Effective mass along ∇x from the ground state's density, in a simple cubic lattice with space group P4₂32

In the infinite continuum, H = −∇² + (∇²√ρ)/√ρ has ground state √ρ, where

ρ = 1 − 0.1 C₁ − 0.7 C₂ − 0.25 C₃
C₁ = cos(x + y) + cos(x − y) + cyclic
C₂ = sin x sin y sin z
C₃ = cos 2x cos y − cos 2x cos z + cyclic

For small k along ∇x the lowest band is φ|k|². Bound φ = m/m*, which is also a mean-field condensate's superfluid fraction at this density. “+ cyclic” adds the two images, under x → y → z → x, of all the terms before it in its sum.

Bounds and percentage ranges are rounded outwards (lower limits down, upper ones up). Percentages come from the printed numbers.

For periodic u, the state √ρ exp(iκ(x + u)) has energy κ²J, where J = ⟨ρ|∇(x + u)|²⟩ is a mean over the cell. The best u is exact to order κ², so φ = min J. Subdividing the cell proves 0.19 ≤ ρ ≤ 2.21, so φ ≥ 0.19. By Cauchy–Schwarz, any conserved current also gives a lower bound. A uniform one gives φ ≥ 1/⟨1/ρ⟩ ≥ 0.80, and straight streamlines (Leggett) the mean of each line's harmonic mean, φ ≥ 0.84. At fixed x, ρ averages to 1, so no u(x) improves on φ ≤ 1.

Any u has a residual r = ∇·ρ∇(x + u), and correcting it would lower J by exactly ⟨r (−∇·ρ∇)⁻¹ r⟩. Replacing ρ there by its extremes puts the minimum between J − R/0.19 and J − R/2.21, where R = ⟨r (−∇²)⁻¹ r⟩. These 32 waves are needed, with −∇²f = tf:

wave | t | mean square
f₁ = sin x cos y + sin x cos z | 2 | 1/2
f₂ = cos x sin y sin z | 3 | 1/8
f₃ = sin 2x cos y − sin 2x cos z | 5 | 1/2
f₄ = sin x cos 2y − sin x cos 2z | 5 | 1/2
f₅ = sin 2x | 4 | 1/2
f₆ = sin 2y sin z + sin y sin 2z | 5 | 1/2
f₇ = sin 2x cos y cos z | 6 | 1/8
f₈ = cos x sin 2y sin z − cos x sin y sin 2z | 6 | 1/4
f₉ = sin x cos 2y cos z + sin x cos y cos 2z | 6 | 1/4
f₁₀ = sin 2x cos 2y + sin 2x cos 2z | 8 | 1/2
f₁₁ = cos 2x sin 2y sin z + cos 2x sin y sin 2z | 9 | 1/4
f₁₂ = sin 2x cos 2y cos z − sin 2x cos y cos 2z | 9 | 1/4
f₁₃ = cos x sin 2y sin 2z | 9 | 1/8
f₁₄ = sin 3x cos y + sin 3x cos z | 10 | 1/2
f₁₅ = sin x cos 3y + sin x cos 3z | 10 | 1/2
f₁₆ = sin 3y sin z − sin y sin 3z | 10 | 1/2
f₁₇ = sin x cos 3y cos z − sin x cos y cos 3z | 11 | 1/4
f₁₈ = sin 2x cos 2y cos 2z | 12 | 1/8
f₁₉ = sin 3x cos 2y − sin 3x cos 2z | 13 | 1/2
f₂₀ = sin 2x cos 3y − sin 2x cos 3z | 13 | 1/2
f₂₁ = cos 3x sin 2y sin z − cos 3x sin y sin 2z | 14 | 1/4
f₂₂ = sin 3x cos 2y cos z + sin 3x cos y cos 2z | 14 | 1/4
f₂₃ = cos 2x sin 3y sin z − cos 2x sin y sin 3z | 14 | 1/4
f₂₄ = sin 2x cos 3y cos z + sin 2x cos y cos 3z | 14 | 1/4
f₂₅ = cos x sin 3y sin 2z − cos x sin 2y sin 3z | 14 | 1/4
f₂₆ = sin x cos 3y cos 2z + sin x cos 2y cos 3z | 14 | 1/4
f₂₇ = sin 4x | 16 | 1/2
f₂₈ = sin 4x cos y cos z | 18 | 1/8
f₂₉ = sin 3x cos 3y + sin 3x cos 3z | 18 | 1/2
f₃₀ = sin x cos 4y cos z + sin x cos y cos 4z | 18 | 1/4
f₃₁ = sin 4x cos 2y + sin 4x cos 2z | 20 | 1/2
f₃₂ = sin 2x cos 4y + sin 2x cos 4z | 20 | 1/2

∇x·∇C₁ = −2 f₁, ∇x·∇C₂ = f₂ and ∇x·∇C₃ = −2 f₃ + f₄. So u = 0 has r = 0.2 f₁ − 0.7 f₂ + 0.5 f₃ − 0.25 f₄ and R = 0.2²×(1/2)/2 + 0.7²×(1/8)/3 + 0.5²×(1/2)/5 + 0.25²×(1/2)/5 ≈ 0.06167, giving 0.675 ≤ φ ≤ 0.973, which gains nothing from below. Next vary u in f₁, f₂, f₃ and f₄.

−∇·(C₁∇f₁) = f₁ + 2 f₅ + 6 f₇ + 3 f₉ + 2 f₁₀
−∇·(C₂∇f₁) = (1/2) f₆ − f₁₁
−∇·(C₃∇f₁) = −(1/4) f₃ + (1/4) f₄ − (3/2) f₁₂ + 2 f₁₇ + (5/4) f₁₉ − (5/4) f₂₀
−∇·(C₁∇f₂) = (3/2) f₆ + (5/2) f₁₁ + (5/2) f₁₃
−∇·(C₂∇f₂) = (1/4) f₅ − (1/2) f₁₀ + (3/4) f₁₈
−∇·(C₃∇f₂) = f₈ − f₁₆ + (3/2) f₂₁ − (3/2) f₂₃ + (3/2) f₂₅
−∇·(C₁∇f₃) = −4 f₃ + 2 f₄ + 6 f₁₂ + 4 f₁₉
−∇·(C₂∇f₃) = f₈ − 2 f₂₁
−∇·(C₃∇f₃) = −(1/4) f₁ + 3 f₇ + (3/2) f₉ − 2 f₁₀ − (5/4) f₁₄ − (5/4) f₁₅ − 6 f₁₈ + (7/2) f₂₂ + (7/2) f₂₄ + 4 f₂₇ − 9 f₂₈ − (9/4) f₂₉ + (5/2) f₃₁
−∇·(C₁∇f₄) = 2 f₃ + 6 f₁₂ + 7 f₁₇ + 4 f₂₀
−∇·(C₂∇f₄) = (3/2) f₁₆ − 2 f₂₃
−∇·(C₃∇f₄) = (1/4) f₁ − f₅ + (5/4) f₁₄ − (5/4) f₁₅ + 6 f₁₈ − (7/2) f₂₂ − (7/2) f₂₆ + (9/4) f₂₉ + (9/2) f₃₀ − (5/2) f₃₂

With coefficients c₁, c₂, c₃ and c₄, J = 1 − 0.2 c₁ + 0.175 c₂ − 0.5 c₃ + 0.25 c₄ + 0.95 c₁² + 0.0625 c₁c₃ − 0.0625 c₁c₄ + 0.375 c₂² + 2.7 c₃² − 0.2 c₃c₄ + 2.5 c₄². Near its minimum, u = 0.1 f₁ − 0.23 f₂ + 0.09 f₃ − 0.05 f₄ has J ≈ 0.9415 and
r = 0.00125 f₁ − 0.01 f₂ − 0.00225 f₃ + 0.02425 f₄ − 0.00775 f₅ + 0.0005 f₆ + 0.1275 f₇ + 0.0055 f₈ + 0.06375 f₉ + 0.0555 f₁₀ − 0.1275 f₁₁ − 0.0135 f₁₂ − 0.0575 f₁₃ − 0.04375 f₁₄ − 0.0125 f₁₅ + 0.005 f₁₆ + 0.015 f₁₇ − 0.33075 f₁₈ + 0.06725 f₁₉ − 0.05125 f₂₀ − 0.21225 f₂₁ + 0.1225 f₂₂ + 0.15625 f₂₃ + 0.07875 f₂₄ − 0.08625 f₂₅ + 0.04375 f₂₆ + 0.09 f₂₇ − 0.2025 f₂₈ − 0.07875 f₂₉ − 0.05625 f₃₀ + 0.05625 f₃₁ + 0.03125 f₃₂.
Then R ≈ 0.00544 (its largest parts being 21% from f₁₈, 15% from f₂₁ and 8.3% from f₁₁), so 0.912 ≤ φ ≤ 0.940. The best u has the symmetry of ∇x·∇ρ, and all such waves up to a cutoff give:

symmetrized waves in u | J ≤ | φ ≥ | φ ≤ | width/(1 − φ) | time
6 with t ≤ 5 | 0.942 | 0.913 | 0.940 | 42% | 1 ms
16 with t ≤ 10 | 0.940 | 0.919 | 0.939 | 31% | 1 ms
36 with t ≤ 17 | 0.9367 | 0.9314 | 0.9363 | 7.6% | 5 ms
83 with t ≤ 29 | 0.93573 | 0.93493 | 0.93567 | 1.1% | 2 ms
183 with t ≤ 50 | 0.93558 | 0.93543 | 0.93556 | 0.20% | 8 ms
405 with t ≤ 85 | 0.935541 | 0.935525 | 0.935540 | 0.023% | 17 ms

So 1.068901 ≤ m*/m ≤ 1.068919. Second order in ρ − 1 gives 1 − 0.06167, which is provably too high, by 4.3% to 4.4% of 1 − φ.

Changing the modulation gives:

ρ | second order | certified φ
1 − 0.05 C₁ − 0.35 C₂ − 0.125 C₃ | 0.9846 | [0.9846, 0.9847]
1 + 0.05 C₁ + 0.35 C₂ + 0.125 C₃ | 0.9846 | [0.9836, 0.9837]
1 − 0.1 C₁ − 0.25 C₃ | 0.9588 | [0.9591, 0.9592]
1 − 0.1 C₁ − 0.7 C₂ | 0.9696 | [0.9672, 0.9673]